Carrying a lower bound's operators from one geometry to the next: 5 electrons in 4 orbitals of SH at 1.55 Å

SH, with its nuclei 1.55 Å apart along z. We keep 5 electrons in 4 localized ROHF/cc-pVTZ orbitals of the doublet, and freeze the other 12. Filled in the mean field: 1 = px(S), 2 = σ(S–H). Half filled: 3 = py(S). Empty: 4 = σ*(S–H).

Let a_p and b_p remove an up and a down electron from orbital p, and E_pq = a_p†a_q + b_p†b_q. Then H = Σ h_pq E_pq + ½ Σ (pq|rs) (E_pq E_rs − δ_qr E_ps) is defined by these rounded integrals, with h_pq = h_qp and (pq|rs) = (qp|rs) = (rs|pq). Any others are set to zero. That can drop small repulsion integrals, apart from their mean field, which we add to h. With that and the rounding, this H is only a model of the active space. Energies are in millihartree.
h11 = −1989, h22 = −2285, h33 = −2006, h44 = −1711, h24 = −169
(11|11) = 464, (11|22) = 376, (11|33) = 419, (11|44) = 363, (22|22) = 569, (22|33) = 379, (22|44) = 510, (33|33) = 480, (33|44) = 366, (44|44) = 510
(12|12) = 23, (13|13) = 26, (14|14) = 18, (23|23) = 22, (24|24) = 135, (34|34) = 18
(11|24) = 76, (22|24) = −36, (33|24) = 79, (44|24) = −58
(12|14) = 17, (23|34) = 17

E₀ is the lowest energy of this finite-basis H for N↑ = 3 up and N↓ = 2 down electrons. Write u_p = a_p†a_p and d_p = b_p†b_p for the occupations. ⟨H⟩ is linear in the moments, the expectation values of normal-ordered products, which make up the reduced density matrices (RDMs). As H is real, we can take the state to be real, so that a product and its adjoint have the same moment. Minimizing ⟨H⟩ over all values of the moments that meet a chosen set of necessary conditions is a semidefinite program, and gives a lower bound (the variational 2-RDM method, or bootstrap).

The N-representability conditions that we impose are:
- Sum rules: ⟨(N↑ − 3)X⟩ = ⟨(N↓ − 2)X⟩ = 0, where X is 1, a_p†a_q or b_p†b_q.
- Box bounds: a product of occupations has a moment between 0 and 1, and any other moment is within ±0.5.
- ⟨A†A⟩ ≥ 0 for each single operator A that is a product of one or two creators or annihilators.
- The square O†O has ⟨O†O⟩ ≥ 0 for every real combination O of the operators in a chosen basis, so that their moment matrix ⟨A†B⟩ is positive semidefinite. It has a block for each way of changing N↑ and N↓: a†a (with b†b and 1), a†b, b†a, aa, ba, bb, a†a†, a†b†, b†b†, a, b, a† and b†. Complete blocks give the P (pair), Q (hole pair) and G (particle–hole) conditions.

This H is small enough to diagonalize, so we do that first. To make a trial state, we take the main kets of the exact lowest state, and optimize and round their amplitudes. This trial state, which we don't normalize, gives an upper bound. In its kets, pq creates the singlet pair a_p†b_q† + a_q†b_p†, pp creates a_p†b_p†, and a lone p creates a_p†.
ψ = 100|11 22 3⟩ − 13|11 44 3⟩ + 5|11 34 2⟩ + 2|11 24 3⟩ − 2|22 44 3⟩
Its energy is U ≈ −6534.119, and its correlation energy, counted from its first ket, is 19.1. The orbitals hold 2.00, 1.96, 1.00 and 0.04 electrons. By the gap we mean U minus the lower bound, and by a gain or loss a rise or fall of the lower bound. We also solve with complete blocks beforehand, and use that bound and E₀ to judge our progress and decide when to stop.

We start with these operators in the basis:
Complete blocks: a†b†
The bound is then −6592.5.

At each step we look for single operators or small groups that would rule out the current minimizer, and shortlist them, mainly by cheap estimates that use ψ. We try each candidate by solving again, and keep the one that raises the bound most per operator. Those that we show or work through are picked afterwards: the winner, and a sample that favours large gains and violations. Choices are made before rounding, and ties or very near ties are broken arbitrarily. Gains, losses and computed bounds follow from the rounded gaps, so a very small gain or loss shows as zero. Moments, matrix entries, weights and other diagnostics are each rounded from unrounded values, so they can disagree in the last digits, or show as zero when small. Numbers are computed in floating point unless they are called proved. Proved bounds are rounded outwards, and the windows between them come from the printed numbers, as do percentages. By the minimizer we mean the optimal moments, taken near their analytic centre if they aren't unique.

In tables, O combines the new operators, and perhaps some already in the basis, so that its square has a negative average at the minimizer.

Steps 1 to 4, showing only what we keep:
step | gap | add | O | ⟨O†O⟩ | in ψ | gain
1 | 58.4 | a2†b4, a4†b4 | a2†b4 + a4†b4 | −0.48 | 0.010 | 43.9
2 | 14.52 | a4†b2 | a2†b4 − 0.2 a4†b2 | −0.030 | 0.0048 | 5.92
3 | 8.60 | a1†a2†, a1†a4† | a1†a2† − a1†a4† | −1.0 | 0 | 2.92
4 | 5.68 | b1†b2, b1†b4 | b1†b2 + b1†b4 | −1.0 | <0.01 | 2.89

The dual solution is a certificate: it writes ⟨H⟩ as the bound plus nonnegative terms, such as weighted squares. A term's slack is its value in ψ, so the slacks add up to the gap and show where the bound, or ψ, falls short. In a tight certificate, an operator's square can therefore have a large weight only if the operator nearly annihilates ψ. A certificate's split into squares isn't unique, so squares that we quote in different places can come from different splits. If a square averages to −v at the minimizer, forcing it up to zero should raise the bound by about kv²/2, where k is its stiffness. A new operator often gains more than that, since it allows other squares too. One extra solve gives the stiffness of every square: 1/k = gᵀ(∇²Φ)⁻¹g, where g is the gradient of that average with respect to the independent moments, and Φ = −μ Σ log det is the interior-point solver's barrier, summed over the blocks and scalar inequalities, at the central path's point with μ = gap/200. These estimates can be a poor guide, so we leave them out at steps where box bounds account for much of the gap, and out of a step's table, or its set of worked examples, if that has an estimate far above the gap.

Step 5. The gap is 2.791. We try 19 candidates, and show 8.
Slack in each block or other part of the certificate, leaving out any that rounds to zero: box bounds 0.02, single operators 0.21, a†b 0.01, a†b† 2.55.
Terms with most slack, taking at most one from each block: the square of a3†b3† + 0.68 a1†b1† − 0.15 a2†b4† + 0.13 a2†b2† + … with weight 151 has 1.4.
add | lowest eigenvector of the enlarged matrix | eigenvalue −v | eigenvector's square in ψ | k | kv²/2 | gain
a3†a4, b3†b4 | 0.7 b3†b4 + 0.7 a3†a4 | −0.073 | 0.012 | 840 | 2.2 | 1.231
a3†a4, b3†b4, b4†b3 | 0.7 a3†a4 + 0.6 b3†b4 + 0.4 b4†b3 | −0.10 | 0.009 | 290 | 1.5 | 1.622
a3†a4, b4†b3 | 0.8 a3†a4 + 0.6 b4†b3 | −0.055 | 0.0024 | 200 | 0.30 | 0.790
a4†a2, b2†b4, d3 | 0.9 b2†b4 + 0.4 d3 + 0.1 a4†a2 | −0.010 | 0.0012 | 2200 | 0.11 | 0.086
a4†a3, b3†b4 | b3†b4 + 0.07 a4†a3 | −0.0054 | 0.023 | 2700 | 0.039 | 0.018
a3†b3 | 0.7 a3†b3 − 0.7 a4†b4 + 0.05 a2†b4 − 0.04 a4†b2 | −0.077 | 0.0003 | 790 | 2.3 | 1.372
b3a3, b4a4 | 0.8 b4a4 + 0.6 b3a3 | −0.043 | 0.010 | 200 | 0.18 | 0.318
b4a3, b3a4 | 0.7 b4a3 + 0.7 b3a4 | −0.059 | 0.012 | 680 | 1.2 | 0.959
We keep a3†b3, which flips the spin in py(S).

Step 6. The gap is 1.419. We try 22 candidates, and show 12.
(a) The minimizer has ⟨a3†b3†b4a4⟩ = −0.046 (0.00 in ψ; coefficient 36 in ⟨H⟩, counting every term with this moment), ⟨d3⟩ = 0.06, ⟨d4⟩ = 0.017, ⟨u3d4⟩ = 0.017 and ⟨u4d3⟩ = 0.01. For O = a3†b4 − 0.6 a4†b3,
⟨O†O⟩ = [⟨d4⟩ − ⟨u3d4⟩] + 0.36[⟨d3⟩ − ⟨u4d3⟩] + 1.2⟨a3†b3†b4a4⟩ = 0.000 + 0.018 − 0.055 = −0.037, against 0 in ψ.
Adding a3†b4 and a4†b3 would give the enlarged matrix the lowest eigenvalue −0.028, whose eigenvector's square has stiffness 350, which suggests a gain of 0.14. They gain 0.673, though neither helps alone.
(b) The minimizer has ⟨u2d2⟩ = 0.98, ⟨u3d3⟩ = 0.06, ⟨u4d4⟩ = 0.016, ⟨a2†b2†b3a3⟩ = 0.01 and ⟨a2†b2†b4a4⟩ = −0.13. For O = b4a4 + 0.5 b3a3 + 0.1 b2a2,
⟨O†O⟩ = ⟨u4d4⟩ + 0.25⟨u3d3⟩ + 0.01⟨u2d2⟩ + ⟨a3†b3†b4a4⟩ + 0.2⟨a2†b2†b4a4⟩ + 0.1⟨a2†b2†b3a3⟩ = 0.016 + 0.015 + 0.010 − 0.046 − 0.026 + 0.001 = −0.030, against 0.0013 in ψ.
Adding b2a2, b3a3 and b4a4 would give eigenvalue −0.024 and stiffness 460, so we expect 0.13. They gain 0.635.
(c) The minimizer has ⟨u3d3⟩ = 0.06 (0.00 in ψ). For A = a2†b2 and B = a3†b3,
⟨A†A⟩ = ⟨d2⟩ − ⟨u2d2⟩ = 0.0002
⟨A†B⟩ = −⟨a2†b3†b2a3⟩ = −0.0036, ⟨B†B⟩ = ⟨d3⟩ − ⟨u3d3⟩ = 0.003
So O = A + 0.7B has ⟨O†O⟩ = −0.0034, against 0.00022 in ψ.
Adding a2†b2 would give eigenvalue −0.0027 and stiffness 74000, so we expect 0.27. It gains 0.156.
Gains from other candidates: a1†a4 → 0.088; a2†a4, b2†b4 and d3 → 0.003; a3†a4, b2†b3 and b4†b3 → 0.469; a4†a2, b2†b4 and d3 → 0.101; a1†b1 → 0.270; a1†b4 and a4†b1 → 0.545; a2†b3 and a3†b2 → 0.268; b1a1, b3a3 and b4a4 → 0.069; b3a3 and b4a4 → 0.042.
We keep a3†b4 and a4†b3. Since a3†b4 takes an electron from the nearly empty σ*(S–H), it nearly annihilates ψ, and its square averages to about 0 there. The new certificate has a3†b4 in the square of a3†b4 − 0.024 a4†b3, with weight 564, and its cross terms with a3†b4 supply 28 of the coefficient 36 of ⟨a3†b3†b4a4⟩ in ⟨H⟩.

Steps 7 and 8, showing only what we keep:
step | gap | add | O | ⟨O†O⟩ | in ψ | gain
7 | 0.746 | a1†b1 | a1†b1 − a4†b4 | −0.025 | 0.0009 | 0.237
8 | 0.509 | a1†b4, a4†b1 | a1†b4 − 0.05 a4†b1 | −0.0023 | 0.00088 | 0.416

With 13 operators added, the gap is 0.093. We stop here, and accept this gap against the 0.008 that complete blocks would leave. We try removing each operator in turn, but drop none.

The sum-of-squares certificate for the conditions that we chose, rounded to rational numbers and verified in exact arithmetic, proves E₀ ≥ −6534.213. These are some of its main squares:
weight | operator | slack
700 | a2†b4 + 0.2 a4†b4 − 0.13 a4†b2 + 0.07 a1†b1 + … | <0.0001
331 | a2†b2† − 0.35 a4†b2† + 0.14 a4†b4† + 0.07 a1†b1† + … | <0.0001
268 | a3†b2† + 0.48 a3†b4† + 0.08 a2†b3† + 0.05 a4†b3† | 0.058
186 | a4†b4 − 0.16 a1†b1 − 0.08 a3†b3 + 0.03 a4†b2 | <0.0001
To see why a2†b4 and a4†b2 go together, note that a2†b4|11 44 3⟩ = −a4†b2|11 22 3⟩. These kets have amplitudes −13 and 100 in ψ, so they cancel in a2†b4 − 0.13 a4†b2. Its square averages to 0 in ψ, against 0.017 for a2†b4 alone.
Note that a2†b2†|11 44 3⟩ = a4†b4†|11 22 3⟩. These kets have amplitudes −13 and 100 in ψ, so they cancel in a2†b2† + 0.13 a4†b4†. Its square averages to 0 in ψ, against 0.017 for a2†b2† alone.
Note that a3†b2†|11 34 2⟩ = −a4†b3†|11 22 3⟩. These kets have amplitudes 5 and 100 in ψ, so they cancel in a3†b2† + 0.05 a4†b3†. Its square averages to 0.000002 in ψ, against 0.0024 for a3†b2† alone.

With the trial state, we have proved −6534.213 ≤ E₀ ≤ −6534.119, a window of 0.094, or 0.49% of ψ's correlation energy. Our earlier diagonalization gave E₀ ≈ −6534.128, so the lower bound is off by 0.085 and the upper by 0.009.

The next geometry: 5 electrons in 4 orbitals of SH at 1.80 Å. We number each geometry's orbitals to match the last as well as we can, by their names, integrals and mean-field density, and carry each operator over by those numbers. H now has these integrals:
h11 = −1953, h22 = −2067, h33 = −1969, h44 = −1683, h24 = −204
(11|11) = 466, (11|22) = 353, (11|33) = 420, (11|44) = 345, (22|22) = 501, (22|33) = 356, (22|44) = 470, (33|33) = 482, (33|44) = 349, (44|44) = 486
(12|12) = 18, (13|13) = 26, (14|14) = 16, (23|23) = 18, (24|24) = 141, (34|34) = 16
(11|24) = 86, (22|24) = −33, (33|24) = 88, (44|24) = −58
(12|14) = 15, (23|34) = 15

As before, we first diagonalize H, solve with complete blocks, and make a trial state:
ψ = 100|11 22 3⟩ − 19|11 44 3⟩ + 7|11 34 2⟩ + 2|11 24 3⟩ − 2|22 44 3⟩
Its energy is U ≈ −6187.007, and its correlation energy, counted from its first ket, is 29. The orbitals hold 2.00, 1.92, 1.00 and 0.08 electrons.

With the same 29 operators, the bound is −6206.43 and the gap is 19.42. This is what removing some of them would lose, for the last H and for this one:
operator | loss before | loss now
b1†b4 | 2.99 | 0.10
a1†a4† | 2.895 | 1.92
a1†b2† | 149.5 | 138.4
a1†b3† | 0.013 | 10.6
a2†b2† | 166.6 | 178.5
a2†b4† | 182.9 | 171.8
a4†b3† | 0.969 | 12.9

Step 1. The gap is 19.42. We try 21 candidates, and show 8.
Terms with most slack: 37(0.5 − ⟨u4b2†b4⟩) has 18.8.
(a) The minimizer has ⟨u1b2†b4⟩ = 0.48 (−0.05 in ψ; coefficient 172 in ⟨H⟩), ⟨u1d2⟩ = 0.47 and ⟨u1d4⟩ = 0.02. For O = b4a1 − 0.6 b2a1,
⟨O†O⟩ = ⟨u1d4⟩ + 0.36⟨u1d2⟩ − 1.2⟨u1b2†b4⟩ = 0.02 + 0.17 − 0.58 = −0.39, against 0.44 in ψ.
Adding b2a1 and b4a1 gains 4.08.
(b) The minimizer has ⟨b2†b4⟩ = 0.48 (−0.05 in ψ; coefficient −408 in ⟨H⟩), ⟨d2⟩ = 0.47 (0.96 in ψ), ⟨d4⟩ = 0.02, ⟨u3d2⟩ = 0.47, ⟨u3d4⟩ = 0.02 and ⟨u3b2†b4⟩ = −0.03. For O = a3†b2 − a3†b4,
⟨O†O⟩ = [⟨d2⟩ − ⟨u3d2⟩] + [⟨d4⟩ − ⟨u3d4⟩] − 2[⟨b2†b4⟩ − ⟨u3b2†b4⟩] = 0.00 + 0.00 − 1.02 = −1.02, against 0 in ψ.
Adding a3†b2 gains 5.77.
(c) The minimizer has ⟨u4b2†b4⟩ = 0.5 (0.00 in ψ; coefficient −116 in ⟨H⟩), ⟨u4d2⟩ = 0.00 and ⟨u4d4⟩ = 0.02. For O = b2a4 − b4a4,
⟨O†O⟩ = ⟨u4d2⟩ + ⟨u4d4⟩ − 2⟨u4b2†b4⟩ = 0.00 + 0.02 − 1.00 = −0.98, against 0.04 in ψ.
Adding b2a4 and b4a4 would constrain ⟨u4b2†b4⟩, whose box-bound term has slack 18.8. They gain 18.45.
Gains from other candidates: u4 and b2†b4 → 16.17; b3†b2 and b3†b4 → 10.34; b2b1 and b4b1 → 10.34; b2†b3† and b3†b4† → 10.34; b2 and b4 → 10.33.
We keep b2a4 and b4a4. Since b4a4 takes an electron from the nearly empty σ*(S–H), it nearly annihilates ψ, and its square averages to only 0.035 there. The new certificate has b4a4 in the square of b2a4 − 0.27 b4a4, with weight 74, and its cross terms with b4a4 supply −40 of the coefficient −116 of ⟨u4b2†b4⟩ in ⟨H⟩.

Step 2. The gap is 0.965. We try 9 candidates, and show 7.
Slack by part: box bounds 0.01, single operators 0.02, a†b 0.01, ba 0.40, a†b† 0.53.
Terms with most slack: the square of b2a4 − 0.27 b4a4 with weight 74 has 0.40; the square of a3†b2† + 0.85 a3†b4† + 0.13 a2†b3† + 0.11 a4†b3† with weight 139 has 0.36.
add | eigenvector | −v | in ψ | k | kv²/2 | gain
a2†a1 | 0.8 b1†b2 + 0.6 b1†b4 − 0.1 a2†a1 | −0.00040 | 0.00010 | 720 | <0.001 | 0.002
a4†a1 | 0.9 b1†b4 + 0.4 b1†b2 + 0.022 a4†a1 | −0.00043 | 0.000059 | 1300 | <0.001 | 0.002
a4†a2, u4, b2†b4 | 0.9 b2†b4 − 0.3 u4 + 0.2 a4†a2 | −0.0028 | 0.0050 | 19000 | 0.074 | 0.096
a2†b2 | 0.9 a2†b2 + 0.5 a3†b3 − 0.04 a4†b4 + … | −0.0071 | 0.00003 | 5000 | 0.13 | 0.278
a3†b2 | 0.7 a3†b4 − 0.7 a3†b2 | −0.018 | 0 | 2900 | 0.47 | 0.553
b2a2 | 0.7 b2a4 − 0.7 b4a4 − 0.2 b2a2 | −0.017 | 0.0007 | 5800 | 0.84 | 0.825
b4a2 | 0.7 b2a4 + 0.6 b4a2 − 0.3 b4a4 | −0.0044 | 0.0023 | 38000 | 0.37 | 0.441
We keep b2a2, which takes a pair from σ(S–H). Note that b4a4|11 44 3⟩ = b2a2|11 22 3⟩. These kets have amplitudes −19 and 100 in ψ, so they cancel in b4a4 + 0.19 b2a2. Its square averages to 0.00040 in ψ, against 0.035 for b4a4 alone. The new certificate has b2a2 in the square of b2a4 − 0.97 b4a4 − 0.21 b2a2, with weight 75, and its cross terms with b2a2 supply −31 of the coefficient −66 of ⟨d2a2†a4⟩ in ⟨H⟩.

With 3 operators added, the gap is 0.140. We stop here, and accept this gap against the 0.020 that complete blocks would leave. We try removing each operator in turn, and drop a1†b3† and a3†b1†, which add little. The gap is then 0.140.

The sum-of-squares certificate for the conditions that we chose, rounded to rational numbers and verified in exact arithmetic, proves E₀ ≥ −6187.147. These are some of its main squares:
weight | operator | slack
364 | a2†b4 + 0.37 a4†b4 − 0.17 a4†b2 + … | 0.003
306 | a2†b2† − 0.34 a4†b2† + 0.21 a4†b4† − 0.18 a2†b4† + … | 0.0001
205 | a3†b2† + 0.32 a3†b4† + 0.09 a2†b3† + 0.07 a4†b3† | 0.019
75 | b2a4 − 0.97 b4a4 − 0.21 b2a2 | 0.059
Note that a2†b4|11 44 3⟩ = −a4†b2|11 22 3⟩. These kets have amplitudes −19 and 100 in ψ, so they cancel in a2†b4 − 0.19 a4†b2. Its square averages to 0 in ψ, against 0.035 for a2†b4 alone.

With the trial state, we have proved −6187.147 ≤ E₀ ≤ −6187.006, a window of 0.141, or 0.49% of ψ's correlation energy. Our earlier diagonalization gave E₀ ≈ −6187.026, so the lower bound is off by 0.121 and the upper by 0.020.

The next geometry: 5 electrons in 4 orbitals of SH at 2.55 Å. H now has these integrals:
h11 = −1885, h22 = −1680, h33 = −1900, h44 = −1570, h24 = −281
(11|11) = 471, (11|22) = 307, (11|33) = 425, (11|44) = 309, (22|22) = 383, (22|33) = 309, (22|44) = 391, (33|33) = 487, (33|44) = 312, (44|44) = 427
(12|12) = 13, (13|13) = 26, (14|14) = 14, (23|23) = 13, (24|24) = 156, (34|34) = 14
(11|24) = 109, (22|24) = −28, (33|24) = 111, (44|24) = −55
(12|14) = 13, (23|34) = 13

As before, we first diagonalize H, solve with complete blocks, and make a trial state:
ψ = 20|11 22 3⟩ − 9|11 44 3⟩ + 5|11 34 2⟩ + 2|11 24 3⟩
Its energy is U ≈ −5622.256, and its correlation energy, counted from its first ket, is 77. The orbitals hold 2.00, 1.61, 1.00 and 0.39 electrons.

With the same 30 operators, the bound is −5686.2 and the gap is 63.9. This is what removing some of them would lose, for the last H and for this one:
operator | loss before | loss now
a1†b1 | 26.00 | 19.5
a2†b4 | 53.3 | 47.4
a4†b4 | 57.4 | 54.2
b2a2 | 1.136 | 24.8
b4a4 | 29.9 | 93.3
a1†a2† | 1.889 | 1.5
a1†b4† | 0.137 | 27.6
a2†b4† | 184.3 | 261
a4†b4† | 25.57 | 116.9

Step 1. The gap is 63.9. We try 22 candidates, and show 6.
Terms with most slack: the square of a4†b4† − 0.87 a2†b2† − 0.34 a2†b4† − 0.22 a3†b3† + … with weight 38 has 58.
add | eigenvector | −v | in ψ | k | kv²/2 | gain
u2, b2†b4, d3 | 0.6 d3 − 0.6 u2 + 0.5 b2†b4 | −0.11 | 0.38 | 97 | 0.6 | 0.6
a3†a2, b3†b2, b3†b4 | 0.7 b3†b4 − 0.7 b3†b2 − 0.4 a3†a2 | −0.22 | 0.59 | 34 | 0.8 | 0.7
a2†b3 | 0.7 a2†b3 − 0.7 a4†b3 | −0.19 | 0 | 100 | 1.8 | 0.7
a3†b2 | 0.7 a3†b2 − 0.7 a3†b4 | −0.19 | 0 | 420 | 7.6 | 6.3
b4a2 | 0.6 b4a2 − 0.6 b2a2 − 0.4 b4a4 + 0.4 b2a4 | −0.34 | 0.15 | 1700 | 98 | 58.3
b2†b3†, b3†b4† | 0.7 b2†b3† − 0.7 b3†b4† | −0.15 | 0.62 | 45 | 0.5 | 0.5
We keep b4a2, which takes a pair from σ(S–H) and σ*(S–H).

Step 2. The gap is 5.64. We try 15 candidates, and show 6.
Slack by part: box bounds 0.2, single operators 0.4, a†b 0.9, ba 0.1, a†b† 4.0.
Terms with most slack: the square of a2†b3† + 0.92 a3†b2† + 0.79 a4†b3† + 0.77 a3†b4† with weight 14 has 2.5; the square of a1†b1 − 0.9 a3†b3 − 0.19 a2†b4 − 0.16 a4†b4 + … with weight 31 has 0.8.
add | eigenvector | −v | in ψ | k | kv²/2 | gain
a1†a4 | 0.6 b1†b4 + 0.6 a1†a4 + 0.5 b1†b2 | −0.12 | 0 | 300 | 2.2 | 0.89
a2†a4, d3, b4†b2 | 0.8 a2†a4 + 0.5 d3 + 0.3 b4†b2 | −0.034 | 0.019 | 98 | 0.06 | 0.05
u3, d2, d4 | 0.6 u3 − 0.6 d2 − 0.5 d4 | −0.045 | 0.0021 | 1400 | 1.4 | 1.33
a1†b2 | 0.7 a1†b2 + 0.7 a1†b4 − 0.04 a4†b1 | −0.034 | 0.0016 | 470 | 0.27 | 0.29
a2†b3 | 0.7 a2†b3 − 0.7 a4†b3 + … | −0.13 | 0 | 48 | 0.41 | 0.49
a1†b3†, a3†b1† | 0.7 a1†b3† + 0.7 a3†b1† | −0.11 | 0 | 620 | 3.8 | 3.90
We keep a1†b3† and a3†b1†.

Step 3. The gap is 1.738. We try 21 candidates, and show 11.
Slack by part: box bounds 0.24, single operators 0.49, a†b 0.10, ba 0.01, a†b† 0.90.
Terms with most slack: the square of a1†b1† + 0.65 a2†b2† − 0.47 a2†b4† + 0.38 a4†b4† + … with weight 78 has 0.63; 5.1⟨d1d3⟩ has 0.24; the square of b3b1 with weight 5.1 has 0.24.
(a) The minimizer has ⟨u3d4⟩ = 0.240 (0.17 in ψ), ⟨u1d4⟩ = 0.236 (0.17 in ψ), ⟨u1⟩ = 0.98, ⟨u3⟩ = 0.93, ⟨d2⟩ = 0.760, ⟨d4⟩ = 0.240, ⟨u1u3⟩ = 0.91, ⟨u1d2⟩ = 0.757, ⟨u3d2⟩ = 0.757 and ⟨d2d4⟩ = 0. For O = d2 + 0.9 d4 − 0.7 u3 − 0.3 u1,
⟨O†O⟩ = ⟨d2⟩ + 0.81⟨d4⟩ + 0.49⟨u3⟩ + 0.09⟨u1⟩ + 1.8⟨d2d4⟩ − 1.4⟨u3d2⟩ − 0.6⟨u1d2⟩ − 1.26⟨u3d4⟩ − 0.54⟨u1d4⟩ + 0.42⟨u1u3⟩ = 1.498 (diagonal) − 1.562 (cross terms) = −0.064, against 0.0061 in ψ.
Adding u1, u3, d2 and d4 would give eigenvalue −0.028 and stiffness 2500, so we expect 1.0. They gain 1.102.
(b) The minimizer has ⟨d2d3⟩ = 0.054 (0.00 in ψ), ⟨d3b2†b4⟩ = −0.042 (0.00 in ψ; coefficient 196 in ⟨H⟩), ⟨d3⟩ = 0.087, ⟨u3u4⟩ = 0.18, ⟨d3d4⟩ = 0.03, ⟨a3†b2†b3a4⟩ = −0.22 and ⟨a3†b4†b3a4⟩ = 0.02. For O = b2†b3 − 0.5 b4†b3 + 0.3 a4†a3,
⟨O†O⟩ = [⟨d3⟩ − ⟨d2d3⟩] + 0.25[⟨d3⟩ − ⟨d3d4⟩] + 0.09[⟨u3⟩ − ⟨u3u4⟩] + ⟨d3b2†b4⟩ + 0.6⟨a3†b2†b3a4⟩ − 0.3⟨a3†b4†b3a4⟩ = 0.033 + 0.014 + 0.068 − 0.042 − 0.132 − 0.006 = −0.065, against 0.0069 in ψ.
Adding a4†a3, b2†b3 and b4†b3 would give eigenvalue −0.047 and stiffness 190, so we expect 0.21. They gain 0.166, though none of them helps alone.
Gains from other candidates: a1†a4 → 0.105; a2†a1 → 0.007; a2†a3, b2†b3 and b4†b3 → 0.119; a2†a4, d3 and b4†b2 → 0.076; u3, d2 and d4 → 0.813; a4†a1 → 0.011; a2†b2 → 0.223; a2†b3 → 0.217; b3a2, b2a3, b4a3 and b3a4 → 0.099.
We keep u1, u3, d2 and d4.

With 7 operators added, the gap is 0.636. We stop here, and accept this gap against the 0.229 that complete blocks would leave. We try removing each operator in turn, but drop none.

The sum-of-squares certificate for the conditions that we chose, rounded to rational numbers and verified in exact arithmetic, proves E₀ ≥ −5622.893. These are some of its main squares:
weight | operator | slack
164 | a2†b2† − 0.54 a4†b2† − 0.53 a2†b4† + 0.51 a4†b4† + … | 0.11
142 | b4a4 − 0.75 b2a4 − 0.58 b4a2 + 0.43 b2a2 | 0.004
43 | a2†b4 + 0.84 a4†b4 − 0.26 a4†b2 − 0.2 a1†b1 + … | 0.01
21 | d2 + 0.97 d4 − 0.81 u3 − 0.21 u1 | 0.05

With the trial state, we have proved −5622.893 ≤ E₀ ≤ −5622.256, a window of 0.637, or 0.83% of ψ's correlation energy. Our earlier diagonalization gave E₀ ≈ −5622.478, so the lower bound is off by 0.415 and the upper by 0.222.

Here is a summary, with the gap that each H has if we give it the final basis, or complete blocks:
distance in Å | gap at first | added | dropped | kept | gap then | with the final basis | with complete blocks
1.55 | 58.4 | 13 | 0 | 29 | 0.093 | 0.064 | 0.008
1.8 | 19.42 | 3 | 2 | 30 | 0.140 | 0.118 | 0.020
2.55 | 63.9 | 7 | 0 | 37 | 0.636 | 0.636 | 0.229